Is there a gap in a qubit chain with the moves 001 ↔ 100 and 011 ↔ 101?

Each site of an infinite chain has the states |0⟩, |1⟩, and H = Σhᵢ, where hᵢ acts on 3 consecutive sites as P₁ + P₂ + P₃, with orthogonal projectors on
P₁: 3|001⟩ − |100⟩
P₂: |011⟩ − 3|101⟩
P₃: |010⟩
Bound Δ, the infimum of the positive spectrum over all finite defects and domain walls between zero-energy states.

All bounds are rounded outwards (lower ones down, upper ones up). The percentage width comes from the printed bounds, as does the percentage after “at least”, which is rounded down.

The moves conserve the count N(1). Up to period 3, the repeating patterns on which no term acts are 0 and 1.

Upper bounds. H maps a finite defect in such patterns only to other shapes and positions of it, and any positive level among these is at least Δ (z is the Bloch phase per step, tried at ±1). A search of hundreds of defects for low levels gave these examples:
- …000 1 000… only hops, in steps of 2. On it 10H = 20 − 3z − 3z⁻¹. At z = 1 this is 7/5.
- …111 0 111… only hops, in steps of 1. On it 10H = 10 − 3z − 3z⁻¹. At z = 1 this is 2/5.
- …111 000… reaches more than 1000 shapes. Keeping 3, 10, 40, 200, 1000 of them, always adding the narrowest neighbour (widths up to 4, 6, 8, 10, 12), and minimizing ⟨H²⟩/⟨H⟩, which ignores zero modes, gives Δ ≤ 0.0967, 0.0546, 0.052928, 0.052884, 0.052883.

On 4 sites, h₁+h₂ splits the strings on which it acts into connected classes:
0001 0100: [[9,−3], [−3,11]]/10, characteristic polynomial 10x² − 20x + 9, eigenvalues (10 − √10)/10, (10 + √10)/10
0010 1000 (and 1 more with this spectrum): [[19,−3], [−3,1]]/10, characteristic polynomial 10x² − 20x + 1, eigenvalues (10 − 3√10)/10, (10 + 3√10)/10
0011 0101 1001 1100: [[10,−3,−3,0], [−3,19,0,0], [−3,0,10,−3], [0,0,−3,1]]/10, characteristic polynomial 1000x⁴ − 4000x³ + 4920x² − 1840x + 1, eigenvalues 0.000544, 0.715, 1.28, 2.00
0111 1011 1101: [[1,−3,0], [−3,10,−3], [0,−3,9]]/10, eigenvalues 0, 7/10, 13/10

On 5 sites, h₁+h₂+h₃ has these lowest classes:
00001 00100 10000: [[9,−3,0], [−3,20,−3], [0,−3,1]]/10, characteristic polynomial 100x³ − 300x² + 191x − 9, eigenvalues 0.0512, 0.830, 2.12
00011 00101 01001 01100 10001 10100: [[10,−3,−3,0,0,0], [−3,28,0,0,−3,0], [−3,0,20,−3,0,0], [0,0,−3,2,0,−3], [0,−3,0,0,10,−3], [0,0,0,−3,−3,20]]/10, characteristic polynomial (100x² − 300x + 191)(500x⁴ − 3000x³ + 5555x² − 3165x + 263), eigenvalues 0.0996, 0.845, (15 − √34)/10, (15 + √34)/10, …
00110 01010 10010 11000: [[10,−3,−3,0], [−3,29,0,0], [−3,0,20,−3], [0,0,−3,1]]/10, characteristic polynomial 1000x⁴ − 6000x³ + 11020x² − 6060x + 283, eigenvalues 0.0514, 0.882, 2.12, 2.95
00111 01011 01101 10011 10101 11001 11100: [[10,−3,0,−3,0,0,0], [−3,20,−3,0,0,0,0], [0,−3,10,0,−3,0,0], [−3,0,0,11,−3,−3,0], [0,0,−3,−3,28,0,0], [0,0,0,−3,0,10,−3], [0,0,0,0,0,−3,1]]/10, eigenvalues 0.000722, 0.601, 0.882, 1.02, …
01110 10110 11010: [[1,−3,0], [−3,10,−3], [0,−3,19]]/10, characteristic polynomial (x − 1)(100x² − 200x + 1), eigenvalues (10 − 3√11)/10, 1, (10 + 3√11)/10

Lower bounds. Let εₘ be the least nonzero level of m consecutive terms with open ends. Terms more than 2 apart commute, so their products are ≥ 0, and ‖h‖ ≤ 1. Squaring the block and adding its translates, as Knabe did, then gives Δ ≥ (mεₘ − 2²)/(m − 2), which no length below makes positive. More flexibly, a semidefinite program makes Σᵢⱼhᵢhⱼ/(m − |i − j|) − γΣhᵢ/m + Y⊗1 − 1⊗Y ≥ 0 on the block, where Y acts on the excited states of m − 1 terms, within each class of strings that they connect. Over all translates Y cancels and only distant products are missing, so H² ≥ γH and Δ ≥ γ.
m | largest matrix | εₘ ≥ | in the class of | unknowns in Y | γ | seconds
3 | 7 | 0.000721 | 00111 | 22 | fails (≈ −0.38) | 0.03
4 | 13 | 0.000544 | 011110 | 80 | 0.0463 | 0.09
5 | 24 | 0.00006 | 0111110 | 283 | 0.05261 | 0.2
6 | 46 | 0.000006 | 01111110 | 1015 | 0.052859 | 0.8
7 | 86 | 0.0000007 | 011111110 | – | not run | 0.04
8 | 166 | 0.00000008 | 0111111110 | – | not run | 0.1
9 | 314 | 0.000000009 | 01111111110 | – | not run | 0.2

What mattered at m = 6. Each version of that inequality is limited by a worst block state (uncertified), whose products at distance 0, 1, … add up to about the best γ, in units of its energy. With Y = 0 it has ≈0, <1, 2, 15, 27, 56% of its energy on successive terms, whereas Y forces equal shares.
version | % of its energy in the leading parts of h | products by distance | γ
Y = 0 | P₂: 76, P₃: 18, P₁: 6 | 1.000, −0.554, −0.802, 0.003, 0.0001, ≈0 | none
no products beyond distance 2 | P₁: 53, P₃: 47, the rest: <1 | 1.0000, −0.9017, −0.0478 | 0.0504
full | P₁: 53, P₃: 47, the rest: <1 | 1.0000, −0.9051, −0.0441, 0.0017, 0.0003, ≈0 | 0.052859

So 0.052859 ≤ Δ ≤ 0.052883, a width of 0.045% of the upper bound. The level ε₉ ≤ 0.000000010, with ≈0, ≈0, ≈0, ≈0, <1, 1, 6, 49, 44% of its energy on successive terms, lies at least 99% below Δ: the ends put it inside the bulk gap.